Two electrons and a repulsive charge in a hard sphere of radius 2

In atomic units two electrons have H = −½∇₁² − ½∇₂² + 2/r₁ + 2/r₂ + 1/r₁₂, in the continuum ball r < 2, with ψ = 0 at its wall. Enclose E, the lowest ¹S level.

Bounds are rounded outwards (lower ones, floors and orbital energies down, and upper ones and Ritz values up). Gaps and differences come from the printed numbers.

Inside the ball 1/r₁₂ ≥ 0.25, which leaves independent electrons. Their orbitals, bounded by local energies and named as in hydrogen, put floors under the first levels. The last column is an estimate from above, from the largest basis below.
level | orbitals | their energies | floor | Ritz value
1 | 1s 1s | 3.372, 3.372 | 6.994 | 7.461
2 | 2p 2p | 4.304, 4.304 | 8.858 | 9.486
3 | 1s 2s | 3.372, 7.822 | 11.444 | 12.024
4 | 3d 3d | 5.758, 5.758 | 11.766 | 12.425
5 | 2p 3p | 4.304, 9.748 | 14.302 | 15.024
Given a floor ρ under level 2, Temple's inequality is E ≥ ⟨H⟩ − variance/(ρ − ⟨H⟩) for ⟨H⟩ < ρ. Lehmann's method optimizes it, and can use any later floor that exceeds the previous level's Ritz value, as at levels 2, 3 and 5.

Let x₁, x₂ and x₁₂ be the distances in units of the radius. Trial functions are (1 − x₁)(1 − x₂) times a polynomial Q in them.
Q = 1 has, in the unit ball, ⟨−½∇₁²⟩ = 5, ⟨1/x₁⟩ = 5/2 and ⟨1/x₁₂⟩ = 25/14. In H these count 0.5, 2 and 0.5 times, for both electrons. So ⟨H⟩ ≈ 2.5000 + 5.0000 + 0.8929, and E ≤ 8.393. With variance 11.95, Temple subtracts 11.95/0.4651: E ≥ −17.4, which is weaker than level 1's floor.
Q = −1 + 3(x₁ + x₂) + x₁₂ has ⟨−½∇₁²⟩ = 68640/11503, ⟨1/x₁⟩ = 22672/11503 and ⟨1/x₁₂⟩ = 16102/11503. So ⟨H⟩ ≈ 2.9836 + 3.9419 + 0.6999, and E ≤ 7.626. With variance 3.445, Temple subtracts 3.445/1.233: E ≥ 4.83, which is weaker than level 1's floor.
Q = −1 + 4(x₁ + x₂) + x₁₂ − 5(x₁² + x₂²) + 5x₁x₂ + (x₁x₁₂ + x₂x₁₂) has ⟨−½∇₁²⟩ = 548639/93258, ⟨1/x₁⟩ = 754159/388575 and ⟨1/x₁₂⟩ = 174083/129525. So ⟨H⟩ ≈ 2.9415 + 3.8817 + 0.6720, and E ≤ 7.496. With variance 1.132, Temple subtracts 1.132/1.363: E ≥ 6.664, which is weaker than level 1's floor.

All Q up to a given degree, with gaps relative to ⟨1/r₁₂⟩ ≈ 0.665:
degree | functions | level whose floor is used | Lehmann lower | Ritz upper | relative gap | seconds, given the integrals
0 | 1 | 2 | −18 | 8.40 | 40 | 0.006
1 | 3 | 2 | 5.2 | 7.63 | 3.7 | 0.01
2 | 7 | 3 | 7.25 | 7.494 | 0.37 | 0.01
3 | 13 | 5 | 7.450 | 7.4634 | 0.020 | 0.02
4 | 22 | 5 | 7.4590 | 7.46066 | 0.0025 | 0.02
5 | 34 | 5 | 7.46024 | 7.460420 | 2.7e-4 | 0.02
7 | 70 | 5 | 7.4603945 | 7.46039593 | 2.2e-6 | 0.02
9 | 125 | 5 | 7.460395769 | 7.460395827 | 8.7e-8 | 0.03
11 | 203 | 5 | 7.460395812 | 7.460395825 | 2.0e-8 | 0.07
The first of these printed bounds to beat the floor 6.994 is at degree 2.

At degree 5, keeping only some powers of x₁₂, with the best Ritz value standing for E:
powers | functions | Lehmann | Ritz | E − Lehmann | Ritz − E
0 only | 12 | 7.30 | 7.517 | 0.16 | 0.057
0, 2, 4 | 20 | 7.452 | 7.4624 | 0.0084 | 0.0020
0, 1 | 21 | 7.4591 | 7.460438 | 0.0013 | 4.2e-5

The best function's kinetic energy is 2.994, and the central charge contributes 3.801 (uncertified). As the radius varies:
radius | lower | upper
1.2 | 15.57760 | 15.57761
1.6 | 10.23712 | 10.23713
2 | 7.46039 | 7.46040
2.4 | 5.79164 | 5.79165